Stark shift of methyl hydrogen carbonate at 100 kV/cm

Treat methyl hydrogen carbonate (SMILES COC(=O)O), with the dihedrals O(terminal)–C–O–C near 0° and O(terminal)–C–O–H near 0°, as a rigid rotor with principal axes a, b and c, ignoring nuclear spin and any torsion or inversion (whose tunnelling can average away a component of a real dipole). Its calculated dipole (B3LYP/def2-SVPD) is 0.61 D along the a axis and 0.36 D along the b axis. With no angular momentum about the field, a state is a function of the field's direction n = (x, y, z) in the frame (a, b, c). In GHz, with its rounded rotational constants, a coupling of 0.5034 per D·kV/cm and L = −i n×∇ on the unit sphere,

H = 11.2 L_x² + 4.4 L_y² + 3.23 L_z² − 30.7x − 18.1y.

Bound its lowest eigenvalue E, and how well 100 kV/cm orients the dipole. All claims are about this model, not about experiment.

Bounds, including derived ones and any figure marked "at least", are rounded outwards (lower ones down, upper ones up), and the field term's minimum is rounded down. Gaps and percentages come from the printed bounds.

The field term alone gives E ≥ −35.6385. To use the kinetic energy, take Barta's bound E ≥ min Hψ/ψ with ψ = exp(k·n). The linear part of this local energy is (7.63k_x − 30.7)x + (14.43k_y − 18.1)y, when k_z = 0, and the rest is −11.2(n×k)_x² − 4.4(n×k)_y² − 3.23(n×k)_z². Cancelling the linear part, with k ≈ (4.02, 1.25, 0), proves E ≥ −88.9, worse than before. The better choice k = (1.5, 0.6, 0) has

Hψ/ψ ≈ −19.255x − 9.442y − 1.163x² + 5.814xy − 7.268y² − 13.932z².

Add 13.94(x² + y² + z² − 1), which is zero, and complete the squares:

12.78(x + 0.2275y − 0.7535)² + 6.011(y − 0.421)² + 0.008z² − 22.26.

Done in exact fractions, this gives E ≥ −22.26.

From above, k = (1.85, 0.77, 0) has |⟨n⟩| = coth 2|k| − 1/(2|k|) = 0.7511408, with |k| = 2.003846, and energy (0.7511408/2.003846)(3.815·1.85² + 7.215·0.77² − 30.7·1.85 − 18.1·0.77). Hence E ≤ −20.015.

For a convergent ladder, keep the spherical harmonics up to J, and within the rest replace the field term by its minimum, about −35.6385. That lowers H and leaves only shell J + 1 coupled; higher shells lie above 3.23(J + 2)(J + 3) − 35.6385. At J = 0 the coupled levels solve E = −30.7²/[3(−28.01 − E)] − 18.1²/[3(−21.21 − E)], the rest of shell 1 lies at −20.04, and the bound is the least of all these.

J | lower | Ritz (upper) | gap/|E| | time
0 | −38 | 0 | 189% | 5 ms
1 | −27 | −16 | 55% | 5 ms
2 | −20.55 | −19.73 | 4.1% | 10 ms
3 | −20.124 | −20.095 | 0.14% | 9 ms
4 | −20.11396 | −20.11338 | 0.0029% | 8 ms
5 | −20.113814 | −20.113806 | 4.0×10⁻⁵% | 9 ms
6 | −20.113812 | −20.113811 | 5.0×10⁻⁶% | 10 ms

So the exponentials miss E by 11% from below and 0.49% from above, and the ladder passes them at J = 2 and J = 3. Second-order perturbation theory, −(30.7²/7.63 + 18.1²/14.43)/3 = −48.7, is too low by at least 28. Harmonic libration about the field, with quanta 15.17 and 20.94, gives half their sum less 35.6385, or −17.58, too high by at least 2.5. Taken alone, the dipole along a gives [−17.386, −17.385] and the dipole along b gives [−5.9530, −5.9529]; their sum is too low by at least 3.2.

E is concave in the field, and its slope against the relative field is −√(30.7² + 18.1²)⟨cos⟩, for the angle between dipole and field. At 99 and 101 kV/cm it is at least −19.8484 and −20.3797, against at most −20.11381 midway. So (−19.8484 + 20.11381)/0.01 ≤ √(30.7² + 18.1²)⟨cos⟩ ≤ (−20.11381 + 20.3797)/0.01, and for methyl hydrogen carbonate ⟨cos⟩ lies in [0.7447, 0.7461]. The last Ritz state has ⟨n⟩ = (0.692, 0.294, 0), uncertified, for a dipole along (0.861, 0.508, 0). The next eigenvalue of this H, 7.63 above E without a field, lies in [−0.4022340, −0.4022319] by the last row's matrices, which is 19.7115 to 19.7116 above it.

Gaps and ratios use the printed bounds unless stated. Intermediate decimals and uncertified values are each rounded from full precision. The comparisons with E use the table's best bounds, which are tighter than the worked exponentials'.